An electron and a repulsive charge in a disc with a magnetic field: Temple and Lehmann bounds

In effective atomic units, H = ½(−i∇ + A)² + 1/r acts in the 2D continuum region r < 5, with ψ = 0 at r = 5. The vector potential A_φ = 0.05r describes a uniform field B = 0.1. States go as e^(imφ). Enclose E, the lowest level with m = −1. Levels are counted within that sector.

Bounds, including intermediate ones, are rounded outwards (lower ones down, upper ones up). Gaps and percentages come from the printed numbers.

If E < ρ ≤ E₂, the second level, then (H − E)(H − ρ) ≥ 0. That gives Temple's E ≥ ⟨H⟩ − variance/(ρ − ⟨H⟩) whenever ⟨H⟩ < ρ. Here ½(m/r + A_φ)² = 0.5/r² − 0.05 + 0.00125r². Since 1/r − 0.05 + 0.00125r² ≥ 0.18125, and the second level without it is at least 0.9843, E₂ ≥ 1.165. Rounding down, take ρ = 1.16.

Put r = 5x and write the radial function as r f(x). On 0 < x < 1,
  Hf = [−16x f″ − 48f′ + (160 − 40x + 25x³)f]/(800x).
The measure is x³ dx, and f needs f(1) = 0. The first three basis functions are
  f₁ = 1 − x,  Hf₁ = (13/50)/x − 1/4 + (1/20)x + (1/32)x² − (1/32)x³
  f₂ = x − x²,  Hf₂ = −(3/50)/x + 9/25 − (1/4)x + (1/20)x² + (1/32)x³ − (1/32)x⁴
  f₃ = x² − x³,  Hf₃ = −4/25 + ½x − (1/4)x² + (1/20)x³ + (1/32)x⁴ − (1/32)x⁵
i, j | ⟨fᵢ, fⱼ⟩ | ⟨fᵢ, Hfⱼ⟩ | ⟨Hfᵢ, Hfⱼ⟩
1, 1 | 1/60 | 1481/134400 | 2656763/322560000
1, 2 | 1/105 | 6029/1008000 | 1754407/443520000
2, 2 | 1/168 | 8119/2016000 | 2004371/591360000
1, 3 | 1/168 | 7447/2016000 | 1566307/591360000
2, 3 | 1/252 | 2647/924000 | 3107191/1048320000
3, 3 | 1/360 | 1663/739200 | ≈0.00302557863

Alone, f₁ has ⟨H⟩ = 1481/2240 ≈ 0.6612 and variance 0.05706. Subtracting 0.05706/0.4988 ≈ 0.1144 gives E ≥ 0.546.
The 2×2 secular equation ε² − 2.209236ε + 1.011812 ≈ 0 has roots 0.64815 and 1.5611 (rounded up), so E ≤ 0.64815. Lehmann's vector, which maximizes the Temple bound, is near
  f = f₁ + f₂ = 1 − x²,
  Hf = (1/5)/x + 11/100 − (1/5)x + (13/160)x² − (1/32)x⁴,
with ⟨H⟩ = 363/560 ≈ 0.6482 and variance 0.04871. Subtracting 0.04871/0.5118 ≈ 0.0952 gives E ≥ 0.5530.
The 3×3 secular equation ε³ − 5.20409ε² + 7.58500ε − 2.97698 ≈ 0 has roots 0.63632, 1.5507 and 3.0172 (rounded up), so E ≤ 0.63632. Lehmann's vector is near
  f = f₁ + 8f₂ − 6f₃ = 1 + 7x − 14x² + 6x³,
  Hf = −(11/50)/x + 359/100 − (99/20)x + (309/160)x² − (13/160)x³ − (7/16)x⁴ + (3/16)x⁵,
with ⟨H⟩ ≈ 0.638166 and variance 0.002856. Subtracting 0.002856/0.5218 ≈ 0.005473 gives E ≥ 0.63269.

More polynomials close the gap, which is given relative to Δ = E₂ − E ≈ 0.808:
functions | Ritz upper | Temple with Ritz's vector | Lehmann lower | gap/Δ | seconds
1 | 0.67 | 0.54 | 0.54 | 0.16 | 0.001
2 | 0.649 | 0.551 | 0.556 | 0.12 | 0.002
3 | 0.6364 | 0.6292 | 0.6329 | 0.0043 | 0.004
4 | 0.63577 | 0.63406 | 0.63497 | 9.9e-4 | 0.006
6 | 0.6357004 | 0.6356942 | 0.6356977 | 3.3e-6 | 0.008
8 | 0.6357002574 | 0.6357002500 | 0.6357002546 | 3.5e-9 | 0.02

The lower bound that each floor gives, with three functions (the last is min Hψ/ψ for a polynomial with one node):
floor | ρ | Lehmann
potential's minimum | 1.165 | 0.63304
local energy | 1.443 | 0.63500
At ρ = 1.16, raising the lower bound from 0.6329 to 0.6357002546 closes 80% of the 3-function gap.

Local-energy bounds on the same level with ∂ψ/∂r = −σψ at r = 5:
σ | lower | upper
0 | 0.30892 | 0.30893
0.2 | 0.36909 | 0.36910
2 | 0.55162 | 0.55163
∞ (ψ = 0) | 0.63570 | 0.63571